Bounds on ground-state correlations in the t–J model on a chain with triangles, four-rings and three sites per cell at n = 1/3

Spin-½ electrons move on an infinite one-dimensional lattice with sites A, B and C in each cell, and the operators c are projected so that no site is doubly occupied. Each cell's bonds, with the far end's cell offset in brackets, are of three types:
  α: A–B, B–C
  β: A–C
  γ: B–A(1), C–B(1)
Coordination numbers are 3 for A and C, and 4 for B.

  H = Σ_bonds [−t T_ij + J(S_i·S_j − (1/4) n_i n_j)],

with T_ij = Σ_σ (c†_iσ c_jσ + h.c.), n_i = n_i↑ + n_i↓ and S_i the spin at i. Here t = 1 and J = 2. There are n = 1/3 electrons per site, or 1 per cell, and e is the ground-state energy per site. What can be proved about ⟨S(A0)·S(B0)⟩ and ⟨T(B0,A1)⟩ and about other local means, in any ground state averaged over the translations and point symmetries of H? Sites are named by position, so B1 is site B of cell 1.

Bounds and proved ranges are rounded outwards (lower ends down, upper ends up), and a tiny safety margin can shift even round values. Percentages and ratios come from the printed numbers.

Averaging also over spin rotations changes none of the means bounded here. The state's expectation values (moments) have the given density, and obey four more kinds of constraint. Minimizing and maximizing a mean over all symmetric moments that do so is a semidefinite program, whose dual certifies the range.

Positivity: ⟨O†O⟩ ≥ 0 for every O on one bond, and for all linear combinations of the following. Operators are taken from windows: those of radius 0 to 3, counted in bonds, around the site B0 hold 1, 5, 9 and 13 sites. The largest supplies c_i. That of radius 1 supplies S_i; n_i; c†_i c_j; c_i c_j; ñ_i c_j; S_i c_j; S_i S_j; S_i c_l; ñ_i c_l. Here a pair i, j is a bond; l is two bonds from i; ñ_i = n_i − 2/3. Adjoints and all spin components are included. Positivity is also imposed for all O on the sites A0 B0 C0 A1. These involve 310 moments and give e ≥ −1.0412.

Energy: a ground state lies below every trial state. Uncorrelated sites, filled at random, have energy −5/54. A Fermi sea with one fixed spin direction on each site (hardly any net spin) gives e ≤ −0.7429. Matrix-product states of bond dimension 16, 40 and 100 give e ≤ −0.9890, −0.9927 and −0.9935. So the moments' energy is held below −0.9935.

Stationarity: ⟨[H, O]⟩ = 0 for every number-conserving O. A search among O of low degree gave five independent equations with no new moments, raising the bound to −1.0405. Of two simple examples, the one most violated without stationarity follows. We write S_ij = ½ c†_i σ c_j + h.c. (σ being the Pauli matrices).
O = Σ_σ c†_iσ c_jσ − h.c., with i = B1, j = A1, gives after merging equivalent terms
  −2⟨n(A1)⟩ + 2⟨n(B1)⟩ + ⟨T(A1,B1)⟩ − ⟨T(A1,C1)⟩ − ⟨T(A1,A2)⟩ + ⟨T(B0,B1)⟩ − ⟨T(C0,A1)⟩ − 0.5⟨n(A1) T(B1,C1)⟩ + 0.5⟨n(B1) T(A1,C1)⟩ + 2⟨S(A1)·S(B1,C1)⟩ − 2⟨S(B1)·S(A1,C1)⟩ + 0.5⟨n(B1) T(A1,A2)⟩ − 0.5⟨n(A2) T(A1,B1)⟩ − 2⟨S(B1)·S(A1,A2)⟩ + 2⟨S(A2)·S(A1,B1)⟩ + 0.5⟨n(B0) T(A1,B1)⟩ − 0.5⟨n(A1) T(B0,B1)⟩ − 2⟨S(B0)·S(A1,B1)⟩ + 2⟨S(A1)·S(B0,B1)⟩ − 0.5⟨n(C0) T(A1,B1)⟩ + 0.5⟨n(B1) T(C0,A1)⟩ + 2⟨S(C0)·S(A1,B1)⟩ − 2⟨S(B1)·S(C0,A1)⟩ = 0.
Without stationarity, the moments found at the lowest and highest ⟨S(A0)·S(B0)⟩ make it 0.40 and −0.14.

Stability: the state is a ground state of H − μN for some chemical potential μ, so ⟨O†[H − μN, O]⟩ ≥ 0. This is imposed for linear combinations of one-site operators from the window of radius 1. Since μ is unknown, they have to conserve N. For Hermitian O it is the sum rule ⟨[O, [H, O]]⟩ ≥ 0:
  O = n(A1) gives ⟨T(A1,B1)⟩ + ⟨T(A1,C1)⟩ + ⟨T(B0,A1)⟩ ≥ 0;
  O = Sᶻ(A1) gives 0.25⟨T(A1,B1)⟩ − (4/3)⟨S(A1)·S(B1)⟩ + 0.25⟨T(A1,C1)⟩ − (4/3)⟨S(A1)·S(C1)⟩ + 0.25⟨T(B0,A1)⟩ − (4/3)⟨S(B0)·S(A1)⟩ ≥ 0.

The table has the proved ranges as constraints are added, and then as some are weakened again.
constraints | ⟨S(A0)·S(B0)⟩ | ⟨T(B0,A1)⟩ | seconds
single bonds and energy | −0.251 to 0.025 | −0.091 to 0.708 | <0.1
positivity and energy | −0.113 to −0.008 | 0.243 to 0.578 | 1
+ stationarity | −0.110 to −0.008 | 0.247 to 0.566 | 1
+ stability | −0.110 to −0.008 | 0.247 to 0.566 | 1
all four, with the mean-field ceiling −0.7429 | −0.172 to 0.040 | −0.001 to 0.687 | 1
no energy ceiling | −0.187 to 0.054 | −0.001 to 0.703 | 1
no energy ceiling and no stability | −0.187 to 0.084 | −0.694 to 0.703 | 0.9
For ⟨S(A0)·S(B0)⟩, stationarity narrows the range by 2.9%. With no ceiling it is 2.4 times as wide, and there stability cuts 11% of the range. For ⟨T(B0,A1)⟩, stationarity narrows the range by 4.8%. With no ceiling it is 2.2 times as wide, and there stability cuts 50% of the range.

With all constraints, the proved ranges are these, beside uncertified values.
mean | bonds apart | proved range | best trial state | mean field
⟨n(A0)⟩ | 0 | 0.267 to 0.332 | 0.304 | 0.314
⟨n(B0)⟩ | 0 | 0.337 to 0.466 | 0.392 | 0.373
⟨T(B0,A1)⟩ | 1 | 0.247 to 0.566 | 0.422 | 0.000
⟨T(A0,C0)⟩ | 1 | 0.231 to 0.620 | 0.455 | 0.627
⟨T(A0,B0)⟩ | 1 | 0.325 to 0.643 | 0.520 | 0.684
⟨T(C0,A1)⟩ | 2 | 0.172 to 0.587 | 0.441 | 0.000
⟨T(A0,A1)⟩ | 2 | 0.156 to 0.453 | 0.320 | 0.000
⟨S(A0)·S(B0)⟩ | 1 | −0.110 to −0.008 | −0.056 | 0.000
⟨S(A0)·S(C0)⟩ | 1 | −0.135 to 0.010 | −0.035 | 0.000
⟨S(B0)·S(A1)⟩ | 1 | −0.116 to −0.002 | −0.036 | −0.029
⟨S(C0)·S(A1)⟩ | 2 | −0.093 to 0.015 | −0.033 | −0.025
⟨n(A0) n(B0)⟩ | 1 | 0.015 to 0.164 | 0.080 | 0.000
⟨n(A0) n(C0)⟩ | 1 | 0.000 to 0.185 | 0.061 | 0.000
⟨n(B0) n(A1)⟩ | 1 | 0.028 to 0.189 | 0.093 | 0.117
⟨n(A0) n(A1)⟩ | 2 | 0.010 to 0.168 | 0.076 | 0.098
⟨n(C0) n(A1)⟩ | 2 | 0.006 to 0.164 | 0.064 | 0.098

The sign of the spin correlation is antiferromagnetic for ⟨S(A0)·S(B0)⟩ and ⟨S(B0)·S(A1)⟩, and left open for ⟨S(A0)·S(C0)⟩ and ⟨S(C0)·S(A1)⟩. The ranges prove, for instance, ⟨n(B0)⟩ > ⟨n(A0)⟩. They exclude the mean-field value of 7 of these means. The energy itself is known to 5.2% of the 0.9009 gained over the uncorrelated sites: −1.0405 ≤ e ≤ −0.9935.